Building Bazley's bound for ¹Σg⁺, ³Σu⁺ and ¹Σu⁺ in Li₄¹⁰⁺ (line with spacings R, 2R and R, R = 0.8 bohr)

Two electrons move in the continuum around fixed nuclei: Li(1), Li(2), Li(3) and Li(4) lie on a line in that order, with spacings R, 2R and R, where R = 0.8. In atomic units Ĥ = h₁ + h₂ + 1/r₁₂, with h = −∇²/2 − 3/r_Li(1) − 3/r_Li(2) − 3/r_Li(3) − 3/r_Li(4). Energies omit the nuclear repulsion, 2·9/0.8 + 9/1.6 + 2·9/2.4 + 9/3.2 = 38.4375. The point group is D∞h, of whose rotations about the z axis only multiples of 45° are used to sort the states. In each of the sectors ¹Σg⁺ (totally symmetric), ³Σu⁺ (transforming like z) and ¹Σu⁺, the levels are E₀ ≤ E₁ ≤ …, with each multiplet counted once. Which configurations carry the lower bound on E₀?

Bounds are rounded outwards (lower ones down, upper ones up), and M's diagonal is rounded up with a margin. Gaps and percentages come from the printed numbers.

The states of h below −3.61 are counted by the eigenvalues above 1 of its Birman–Schwinger kernel. Expanding that in 2024 Sturmians, with a bound on the rest, shows that eigenvalue number 24 is at most 0.98, so there are only 23: 5×σg + 4×σu + 3×πu + 2×πg + δg + δu. Gaussian orbitals |i⟩ approximate those, and πg + σg + πu more allow for correlation. Bounds on their residuals prove h ≥ Σ eᵢ|i⟩⟨i| − 3.61(1 − P), where P projects on all 28. These are the main ones used below, with their radius about the centre of charge, their mean inverse distance from each kind of centre (which shows where they sit) and their e:

orbital | √⟨r²⟩ | ⟨1/r_Li(1)⟩ | ⟨1/r_Li(2)⟩ | e
1σg | 1.18 | 1.14 | 1.61 | −11.884
1σu | 1.23 | 1.22 | 1.59 | −11.754
2σg | 1.40 | 1.39 | 1.13 | −9.123
2σu | 1.46 | 1.44 | 1.29 | −8.674
1πu | 1.3 | 0.66 | 0.88 | −6.556
3σg | 1.3 | 0.69 | 1.11 | −6.070
1πg | 1.5 | 0.74 | 0.84 | −6.031
3σu | 1.9 | 0.66 | 0.68 | −4.975
4σg | 1.6 | 0.71 | 0.78 | −4.916

Without repulsion a configuration has its bare energy, the sum of its e. A state with an electron outside P is only known to lie above −11.884 − 3.61 = −15.494, a ceiling on every bound from these orbitals. Bazley's projection restores part of the repulsion: by Cauchy–Schwarz, 1/r₁₂ is at least the operator that is (Q r₁₂ Q)⁻¹ on a set Q of configurations and 0 elsewhere, so that replacement lowers every level. A bound is set either by an eigenvalue of the matrix inside Q or by something left outside. Q starts from the lowest configuration. Each later step adds the lowest one outside if that holds the bound down, and otherwise the one that gains most at that step. The first few give a certificate: with their bare energies D on a diagonal and a rounded matrix M ≥ Q r₁₂ Q, completing squares in D + M⁻¹ − x leaves as many negative ones as there are eigenvalues below x. That is done with the exact M⁻¹ and shown rounded, without terms under 0.0005, and rounding M and x can leave it a little below the table's row for the same configurations. The conclusions use each table's last row, and not these short certificates.

¹Σg⁺ has 6·7/2 (σg⊗σg) + 4·5/2 (σu⊗σu) + 4·5/2 (πu⊗πu) + 3·4/2 (πg⊗πg) + 1·2/2 (δg⊗δg) + 1·2/2 (δu⊗δu) = 49 configurations. From above, 256 correlated Gaussians give −23.1617, which leaves 0.6063 to recover from bare (1σg)².

added to Q | its bare energy | bound set by | E₀ ≥ | recovered
(1σg)² | −11.884 − 11.884 = −23.768 | (1σu)² | −23.508 | 42.9%
(1σu)² | −11.754 − 11.754 = −23.508 | Q's matrix | −23.199 | 93.8%
1σg 2σg | −11.884 − 9.123 = −21.007 | Q's matrix | −23.179 | 97.1%
1σu 2σu | −11.754 − 8.674 = −20.428 | Q's matrix | −23.177 | 97.5%
(2σg)² | −9.123 − 9.123 = −18.246 | Q's matrix | −23.176 | 97.6%
1σg 4σg | −11.884 − 4.916 = −16.800 | Q's matrix | −23.175 | 97.8%
(1πu)² | −6.556 − 6.556 = −13.112 | Q's matrix | −23.174 | 98.0%
all 49 |  | Q's matrix | −23.173 | 98.1%

For the first three, with x = −23.18:

rows of M | rows of M⁻¹, to four decimals | diagonal of D + M⁻¹ − x
1.442  −0.738  0.285 | 0.9366  0.4451  −0.0773 | 0.3486
−0.738  1.494  −0.339 | 0.4451  0.9170  0.1226 | 0.5890
0.285  −0.339  1.501 | −0.0773  0.1226  0.7086 | 2.8816

The quadratic form is about 2.882(v₃ − 0.027v₁ + 0.043v₂)² + 0.584(v₂ + 0.768v₁)² + 0.0021v₁². Outside Q nothing is below 1σu 2σu at −20.428, so E₀ ≥ −23.18, against the table's −23.179. Ignoring everything outside Q, (1σg)² alone, with its own ⟨r₁₂⟩, would give the false −23.768 + 1/1.440 ≈ −23.074. Using only M's diagonal would give −23.075, which is 0.0867 above the upper bound.

³Σu⁺ has 6·4 (σg⊗σu) + 4·3 (πu⊗πg) + 1·1 (δg⊗δu) = 37 configurations. From above, 256 correlated Gaussians give −23.1494, which leaves 0.4886 to recover from bare 1σg 1σu.

added to Q | its bare energy | bound set by | E₀ ≥ | recovered
1σg 1σu | −11.884 − 11.754 = −23.638 | Q's matrix | −23.185 | 92.7%
1σu 2σg | −11.754 − 9.123 = −20.877 | Q's matrix | −23.167 | 96.4%
1σg 2σu | −11.884 − 8.674 = −20.558 | Q's matrix | −23.162 | 97.4%
1σu 4σg | −11.754 − 4.916 = −16.670 | Q's matrix | −23.161 | 97.6%
2σg 2σu | −9.123 − 8.674 = −17.797 | Q's matrix | −23.160 | 97.8%
1πu 1πg | −6.556 − 6.031 = −12.587 | Q's matrix | −23.160 | 97.8%
1σu 3σg | −11.754 − 6.070 = −17.824 | Q's matrix | −23.160 | 97.8%
all 37 |  | Q's matrix | −23.159 | 98.0%

For the first three, with x = −23.163:

rows of M | rows of M⁻¹, to four decimals | diagonal of D + M⁻¹ − x
2.207  −0.427  0.332 | 0.4804  0.0967  −0.0569 | 0.0054
−0.427  1.736  −0.653 | 0.0967  0.6933  0.2486 | 2.9793
0.332  −0.653  1.692 | −0.0569  0.2486  0.6981 | 3.3031

The quadratic form is about 3.303(v₃ − 0.017v₁ + 0.075v₂)² + 2.961(v₂ + 0.034v₁)² + 0.0010v₁². Outside Q nothing is below 1σu 3σg at −17.824, so E₀ ≥ −23.163, against the table's −23.162.

¹Σu⁺ has 6·4 (σg⊗σu) + 4·3 (πu⊗πg) + 1·1 (δg⊗δu) = 37 configurations. From above, 256 correlated Gaussians give −21.9302, which leaves 1.7078 to recover from bare 1σg 1σu.

added to Q | its bare energy | bound set by | E₀ ≥ | recovered
1σg 1σu | −11.884 − 11.754 = −23.638 | Q's matrix | −22.270 | 80.1%
2σg 2σu | −9.123 − 8.674 = −17.797 | Q's matrix | −22.221 | 83.0%
1σu 3σg | −11.754 − 6.070 = −17.824 | Q's matrix | −22.201 | 84.1%
1σg 3σu | −11.884 − 4.975 = −16.859 | Q's matrix | −22.185 | 85.1%
1σg 2σu | −11.884 − 8.674 = −20.558 | Q's matrix | −22.169 | 86.0%
1πu 1πg | −6.556 − 6.031 = −12.587 | Q's matrix | −22.162 | 86.4%
2σu 3σg | −8.674 − 6.070 = −14.744 | Q's matrix | −22.156 | 86.8%
all 37 |  | Q's matrix | −22.108 | 89.6%

For the first three, with x = −22.202:

rows of M | rows of M⁻¹, to four decimals | diagonal of D + M⁻¹ − x
0.731  −0.172  −0.161 | 1.4503  0.2387  0.1187 | 0.0143
−0.172  0.965  0.161 | 0.2387  1.0928  −0.0837 | 5.4978
−0.161  0.161  1.643 | 0.1187  −0.0837  0.6285 | 5.0065

The quadratic form is about 5.498(v₂ + 0.043v₁ − 0.015v₃)² + 5.005(v₃ + 0.024v₁)² + 0.0009v₁². Outside Q nothing is below 1σu 2σg at −20.877, so E₀ ≥ −22.202, against the table's −22.201.

Taking out of the full Q every configuration with an orbital of one symmetry lowers the bounds by:

orbitals | ¹Σg⁺ | ³Σu⁺ | ¹Σu⁺
σg | 0.595 (to bare (1σg)²) | 0.479 (to bare 1σg 1σu) | 1.530 (to bare 1σg 1σu)
σu | 0.335 (to bare (1σu)²) | 0.479 (to bare 1σg 1σu) | 1.530 (to bare 1σg 1σu)
πu | 0.001 | under 0.001 | 0.036
πg | under 0.001 | under 0.001 | 0.036
δg | under 0.001 | under 0.001 | under 0.001
δu | under 0.001 | under 0.001 | under 0.001

The full bounds took 35 s. In the vector that attains each (uncertified), the slack comes from the projected repulsion and from replacing h by e. Those two parts reach from the unrounded bound up to that vector's own true energy, and so need not add up to the gap to the Gaussians' upper bound. That gap is also given relative to the ionization energy (the ion's ground energy, from a separate trial function, less this level's upper bound: −11.881 + 23.161 = 11.280 for ¹Σg⁺, −11.881 + 23.149 = 11.268 for ³Σu⁺, −11.881 + 21.930 = 10.049 for ¹Σu⁺).

sector | leading weights | true − projected repulsion | ⟨h₁ + h₂⟩ − bare | gap
¹Σg⁺ | (1σg)² 0.616, (1σu)² 0.381, 1σg 2σg 0.0018 | 0.4943 − 0.4899 = 0.0044 | 0.0074 | 0.0113 (0.10%)
³Σu⁺ | 1σg 1σu 0.998, 1σu 2σg 0.0013, 1σg 2σu 0.00048 | 0.4755 − 0.4739 = 0.0016 | 0.0077 | 0.0096 (0.085%)
¹Σu⁺ | 1σg 1σu 0.991, 1σg 2σu 0.0030, 2σg 2σu 0.0027 | 1.6933 − 1.4877 = 0.2056 | 0.0078 | 0.1778 (1.8%)